Band minimum with Rashba spin–orbit coupling, in an oblique lattice with plane group p1

A spin-½ particle in the infinite plane has H = p² + p₁σy − p₂σx + V, where p₁ and p₂ are the components of −i∇ along ∇x and across it (on the side of ∇y), and

V = 0.4 C₁ − 0.1 C₂ − 0.3 C₃
C₁ = cos x
C₂ = sin y
C₃ = cos(x − y)

The coordinates are the phases bᵢ·r of the cell's reciprocal basis, so ∇² = ∂x² + 0.5∂x∂y + 2∂y², with energies in units of ħ²b₁²/2m. Reciprocal vectors G = (h, j) have integer entries, and |G|² = h² + 0.5hj + 2j². Bound its least energy E₁ over all Bloch vectors. Γ is the point k = 0.

Bounds are rounded outwards (lower ones down, upper ones up), and squared distances are rounded up. Percentages come from the printed numbers.

Term by term V ≥ −(0.4×1 + 0.1×1 + 0.3×1) = −0.8, and subdividing the cell proves V ≥ v = −0.727. First bound E₀, the least energy of p² + V, whose eigenfunction is positive and so fully symmetric.

function | t = p² | mean square
f₁ = 1 | 0 | 1
f₂ = cos x | 1 | 1/2
f₃ = cos y | 2 | 1/2
f₄ = sin y | 2 | 1/2
f₅ = cos(x − y) | 2.5 | 1/2
f₆ = sin(x − y) | 2.5 | 1/2
f₇ = sin(x + y) | 3.5 | 1/2
f₈ = cos 2x | 4 | 1/2
f₉ = cos(2x − y) | 5 | 1/2

C₁f₁ = f₂
C₂f₁ = f₄
C₃f₁ = f₅
Vf₁ = 0.4 f₂ − 0.1 f₄ − 0.3 f₅
C₁f₂ = (1/2) f₁ + (1/2) f₈
C₂f₂ = −(1/2) f₆ + (1/2) f₇
C₃f₂ = (1/2) f₃ + (1/2) f₉
Vf₂ = 0.2 f₁ − 0.15 f₃ + 0.05 f₆ − 0.05 f₇ + 0.2 f₈ − 0.15 f₉

Orthogonal to f₁ and f₂, p² + V ≥ t + v ≥ 1 − 0.727 = 0.273. So E = −0.103 is a lower bound if the Schur complement of p² + V − E on f₁ and f₂ is nonnegative. Each other function lowers that by at most the product of its couplings over t + v − E, which leaves [[a, b], [b, c]], with
a = 0.103 − 0.005/1.376 − 0.045/1.876 ≥ 0.0753
c = 0.5515 − 0.01125/1.376 − 0.00125/1.876 − 0.00125/2.876 − 0.02/3.376 − 0.01125/4.376 ≥ 0.5337
b = 0.2
As a > 0 and ac ≥ b², E₀ ≥ −0.103. From above, f₁ + u f₂ has energy (0.4 u + 0.5 u²)/(1 + 0.5 u²), and u = −0.37 gives E₀ ≤ −0.074. More functions give −0.0959 ≤ E₀ ≤ −0.0958.

Without V the least energy is min [p² − |p|] = −0.25, so E₁ ≥ −0.977. Multiplying the minimizing spinor plane wave by that eigenfunction gives E₁ ≤ E₀ − 0.25 ≤ −0.345. Completing squares, H = (p₁ + 0.5σy)² + (p₂ − 0.5σx)² − 0.5 + V. A gauge field, even a matrix one, can't bring the kinetic energy below that of the spinor's modulus, so this diamagnetic inequality gives E₁ ≥ E₀ − 0.5 ≥ −0.596. Or give a share s of p² to the spin terms and the rest to V, and add the two parts' least energies. These rows include the best of s = 0.1, 0.2, …, 0.9:

s | spin part ≥ | lattice part ≥ | E₁ ≥
0.5 | −0.500 | −0.173 | −0.673
0.7 | −0.358 | −0.247 | −0.605
0.9 | −0.278 | −0.415 | −0.693

The equal energies at ±k (time reversal) leave 1/2 of the zone, a polygon with corners (4/31, −16/31), (−4/31, 16/31), (19/31, −14/31), (12/31, 14/31) and (12/31, −17/31). Keep 78 spinor waves, and use H ≥ p² − |p| − 0.727 on the rest, with |p| ≥ |G| − max |k|, in a Schur complement at energy 0.7, to get a lower matrix. Cut the domain into cells, and let μ be the lower matrix's least eigenvalue at k, which is at most the lowest band there. For any point c, μ − |k − c|² is concave in k, so its least value at the corners bounds the whole cell. With rounded entries, eight triangles give E₁ ≥ −0.493:

corners | μ there | c | squared distance to c | least difference
(0, 0), (−4/31, 16/31), (6/31, 7/31) | −0.253, −0.364, −0.407 | (0, 0.31) | 0.193, 0.089, 0.044 | −0.453
(4/31, −16/31), (0, 0), (8/31, −1/31) | −0.364, −0.253, −0.331 | (0.19, −0.29) | 0.113, 0.177, 0.147 | −0.478
(4/31, −16/31), (19/31, −14/31), (8/31, −1/31) | −0.364, −0.378, −0.331 | (0.3, −0.32) | 0.123, 0.112, 0.162 | −0.493
(4/31, −16/31), (19/31, −14/31), (12/31, −17/31) | −0.364, −0.378, −0.378 | (0.38, −0.48) | 0.071, 0.060, 0.010 | −0.438
(6/31, 7/31), (−4/31, 16/31), (12/31, 14/31) | −0.407, −0.364, −0.378 | (0.14, 0.38) | 0.047, 0.092, 0.081 | −0.459
(8/31, −1/31), (0, 0), (12/31, 14/31) | −0.331, −0.253, −0.378 | (0.29, 0.24) | 0.154, 0.235, 0.110 | −0.488
(8/31, −1/31), (1/2, 0), (12/31, 14/31) | −0.331, −0.356, −0.378 | (0.33, 0.23) | 0.153, 0.116, 0.108 | −0.486
(8/31, −1/31), (19/31, −14/31), (1/2, 0) | −0.331, −0.378, −0.356 | (0.54, −0.24) | 0.137, 0.088, 0.112 | −0.468

Ritz's value at about (0.422, 0.264), found by the bisection below, gives E₁ ≤ −0.426594. The slack is the distance to the best upper bound, as a share of E₀ − E₁ ≈ 0.331. Now bisect the worst cell repeatedly, each half keeping its parent's bound if that is better. Here the corner values and distances aren't rounded.

method | E₁ ≥ | slack | time
diamagnetic | −0.596 | 51% | –
sharing, s = 0.7 | −0.605 | 54% | –
three triangles | −0.901 | 143% | 14 ms
eight triangles | −0.490 | 19% | 51 ms
30 triangles | −0.4325 | 1.8% | 0.2 s
120 triangles | −0.426596 | 0.00060% | 0.8 s

So −0.426596 ≤ E₁ ≤ −0.426594. At Γ the band is at least −0.253, so the minimum isn't there. The spin terms gain between 1.32 and 1.33 times what they do without V. At other couplings:

spin–orbit terms times | E₀ − E₁ | without V | a near-best k
0.5 | [0.078, 0.079] | 0.063 | (0.002, 0.17)
1 | [0.330, 0.331] | 0.250 | (0.42, 0.26)
1.5 | [0.697, 0.698] | 0.563 | (0.36, 0.43)